Bounds on ground-state correlations in the Hubbard model on the ladder with decorated rungs at n = 1

Spin-½ electrons move on an infinite one-dimensional lattice with sites A, B and C in each cell. Each cell's bonds, with the far end's cell offset in brackets, are of two types:
  α (legs): A–A(1), C–C(1)
  β (rungs): A–B, B–C
Coordination numbers are 3 for A and C, and 2 for B.

  H = −Σ_bonds t T_ij + Σ_sites (U/2) q_i²,

with T_ij = Σ_σ (c†_iσ c_jσ + h.c.) and q_i = n_i − 1. Here t = 1 and U = 6. There is n = 1 electron per site, and e is the ground-state energy per site. What can be proved about ⟨q(A0)²⟩ and ⟨T(A0,B0)⟩ and about other local means, in any ground state averaged over the translations and point symmetries of H? Sites are named by position, so B1 is site B of cell 1.

Bounds and proved ranges are rounded outwards (lower ends down, upper ends up), and a tiny safety margin can shift even round values. Percentages and ratios come from the printed numbers.

Averaging also over spin rotations and the particle–hole symmetry changes none of the means bounded here. The state's expectation values (moments) have the given density, and obey four more kinds of constraint. Minimizing and maximizing a mean over all symmetric moments that do so is a semidefinite program, whose dual certifies the range.

Positivity: ⟨O†O⟩ ≥ 0 for every O on one bond, and for all linear combinations of the following. Operators are taken from windows: those of radius 0 to 4, counted in bonds, around the site A0 hold 1, 4, 9, 15 and 21 sites. The largest supplies c_i; b_i. That of radius 2 supplies S_i; {n_i, n_i²}; c_i c_i; c†_i c_j; c_i c_j; q_i c_j; S_i c_j; c†_i c_j c_j; S_i S_j; q_i c_l. Here a pair i, j is a bond; l is two bonds from i; b_iσ = (2n_i,−σ − 1)c_iσ; S is the spin. Adjoints and all spin components are included. Positivity is also imposed for all O on the sites A0 B0 C0, A0 B0 A1 and A0 A1 A2. These involve 837 moments and give e ≥ −0.5757.

Energy: a ground state lies below every trial state. Uncorrelated sites, filled at random so as to minimize just the on-site terms, have energy 0. A Hartree–Fock state in a doubled cell (local spins up to 0.45, hardly any net spin) gives e ≤ −0.4244. Matrix-product states of bond dimension 16, 40 and 100 give e ≤ −0.5009, −0.5157 and −0.5183. So the moments' energy is held below −0.5183.

Stationarity: ⟨[H, O]⟩ = 0 for every number-conserving O. A search among O of low degree gave 29 independent equations with no new moments, raising the bound to −0.5739. Examples follow. We write P_ij = c†_i↑ c†_i↓ c_j↓ c_j↑ + h.c., X_ij = Σ_σ (c†_iσ c_jσ + h.c.)(n_i,−σ − ½), Y_ij = Σ_σ (c†_iσ c_jσ + h.c.)(n_i,−σ − n_j,−σ)², S_ij = ½ c†_i σ c_j + h.c. (σ being the Pauli matrices) and R_kij = c†_k↑ c†_k↓ (c_i↓ c_j↑ + c_j↓ c_i↑) + h.c.
O = Σ_σ (n_i,−σ − ½) c†_iσ c_jσ − h.c., with i = A2, j = A1, gives after merging equivalent terms
  −1 + 2⟨q(A1)²⟩ − ⟨q(A1) q(A2)⟩ + 4⟨S(A1)·S(A2)⟩ + 2⟨P(A1,A2)⟩ + 3⟨Y(A1,A2)⟩ + ⟨X(A1,B2)⟩ + ⟨X(A0,A2)⟩ − 0.5⟨q(A2) T(A1,B2)⟩ + 2⟨S(A2)·S(A1,B2)⟩ + ⟨R(A2,A1,B2)⟩ − 0.5⟨q(A2) T(A1,A3)⟩ + 2⟨S(A2)·S(A1,A3)⟩ + ⟨R(A2,A1,A3)⟩ = 0.
From the best trial state's unrounded means these terms are about −1.00, 0.31, 0.04, −0.94, 0.08, 1.57, 0.03, 0.03, 0.05, −0.23, 0.10, 0.04, −0.17 and 0.08, with sum −0.01. Without stationarity, the moments found at the lowest and highest ⟨q(A0)²⟩ make it −1.02 and 0.97.
O = Σ_σ (n_i,−σ − ½) c†_iσ c_jσ − h.c., with i = A0, j = B0, gives after merging equivalent terms
  −1 + 2⟨q(A0)²⟩ − ⟨q(A0) q(B0)⟩ + 4⟨S(A0)·S(B0)⟩ + 2⟨P(A0,B0)⟩ + 3⟨Y(A0,B0)⟩ + ⟨X(A0,C0)⟩ − ⟨q(A0) T(B0,A1)⟩ + 4⟨S(A0)·S(B0,A1)⟩ + 2⟨R(A0,B0,A1)⟩ = 0.
From the best trial state's unrounded means these terms are about −1.00000, 0.31394, 0.05498, −1.43776, 0.10996, 2.10345, 0.02136, 0.09880, −0.46264 and 0.19762, with sum −0.00029. Without stationarity, the moments found at the lowest and highest ⟨q(A0)²⟩ make it −0.85 and 0.64.
O = Σ_σ (n_i,−σ − ½) c†_iσ c_jσ − h.c., with i = B0, j = A0, gives after merging equivalent terms
  −1 + 2⟨q(B0)²⟩ − ⟨q(A0) q(B0)⟩ + 4⟨S(A0)·S(B0)⟩ + 2⟨P(A0,B0)⟩ + 3⟨Y(A0,B0)⟩ + 2⟨X(B0,A1)⟩ − 0.5⟨q(B0) T(A0,C0)⟩ + 2⟨S(B0)·S(A0,C0)⟩ + ⟨R(B0,A0,C0)⟩ = 0.
From the best trial state's unrounded means these terms are about −1.00000, 0.25692, 0.05498, −1.43776, 0.10996, 2.10345, 0.04242, 0.05960, −0.30892 and 0.11919, with sum −0.00016. Without stationarity, the moments found at the lowest and highest ⟨q(A0)²⟩ make it −0.71 and 0.43.

Stability: the state is a ground state of H − μN for some chemical potential μ, so ⟨O†[H − μN, O]⟩ ≥ 0. This is imposed for linear combinations of one-site operators from the window of radius 2. Particle–hole symmetry allows μ = 0, so they may add or remove particles. For Hermitian O it is the sum rule ⟨[O, [H, O]]⟩ ≥ 0:
  O = q(A0) gives ⟨T(A0,B0)⟩ + 2⟨T(A0,A1)⟩ ≥ 0.

The table has the proved ranges as constraints are added, and then as some are weakened again.
constraints | ⟨q(A0)²⟩ | ⟨T(A0,B0)⟩ | seconds
single bonds and energy | 0.010 to 0.673 | −0.218 to 2.000 | 0.2
positivity and energy | 0.079 to 0.272 | 0.478 to 1.116 | 3
+ stationarity | 0.124 to 0.239 | 0.572 to 0.986 | 4
+ stability | 0.124 to 0.238 | 0.572 to 0.986 | 4
all four, with the mean-field ceiling −0.4244 | 0.088 to 0.304 | 0.289 to 1.062 | 4
no energy ceiling | 0.000 to 0.338 | −0.001 to 1.078 | 4
no energy ceiling and no stability | 0.000 to 1.000 | −1.144 to 1.146 | 2
For ⟨q(A0)²⟩, stationarity narrows the range by 40%. With no ceiling it is 3.0 times as wide, and there stability cuts 66% of the range. For ⟨T(A0,B0)⟩, stationarity narrows the range by 35%. With no ceiling it is 2.6 times as wide, and there stability cuts 53% of the range.

With all constraints, the proved ranges are these, beside uncertified values.
mean | bonds apart | proved range | best trial state | mean field
⟨q(A0)²⟩ | 0 | 0.124 to 0.238 | 0.157 | 0.143
⟨q(B0)²⟩ | 0 | 0.082 to 0.204 | 0.128 | 0.101
⟨T(A0,B0)⟩ | 1 | 0.572 to 0.986 | 0.804 | 0.619
⟨T(A0,A1)⟩ | 1 | 0.501 to 0.875 | 0.637 | 0.598
⟨S(A0)·S(A1)⟩ | 1 | −0.374 to −0.067 | −0.235 | −0.212
⟨S(A0)·S(B0)⟩ | 1 | −0.431 to −0.153 | −0.359 | −0.225
⟨S(A0)·S(C0)⟩ | 2 | −0.282 to 0.206 | 0.136 | 0.179
⟨S(A0)·S(A2)⟩ | 2 | −0.364 to 0.210 | 0.084 | 0.179
⟨S(A0)·S(B1)⟩ | 2 | −0.192 to 0.207 | 0.117 | 0.189
⟨q(A0) q(B0)⟩ | 1 | −0.087 to −0.029 | −0.055 | −0.048
⟨q(A0) q(A1)⟩ | 1 | −0.086 to −0.009 | −0.040 | −0.045
⟨q(A0) q(C0)⟩ | 2 | −0.063 to 0.057 | −0.004 | −0.001
⟨q(A0) q(A2)⟩ | 2 | −0.064 to 0.063 | −0.003 | −0.001
⟨q(A0) q(B1)⟩ | 2 | −0.042 to 0.036 | −0.003 | −0.001
⟨P(A0,B0)⟩ | 1 | 0.031 to 0.082 | 0.055 | 0.048
⟨P(A0,A1)⟩ | 1 | 0.009 to 0.077 | 0.040 | 0.045

The sign of the spin correlation is antiferromagnetic for ⟨S(A0)·S(A1)⟩ and ⟨S(A0)·S(B0)⟩, and left open for ⟨S(A0)·S(C0)⟩, ⟨S(A0)·S(A2)⟩ and ⟨S(A0)·S(B1)⟩. The ranges exclude none of the mean-field values. The energy itself is known to 11% of the 0.5183 gained over the uncorrelated sites: −0.5739 ≤ e ≤ −0.5183.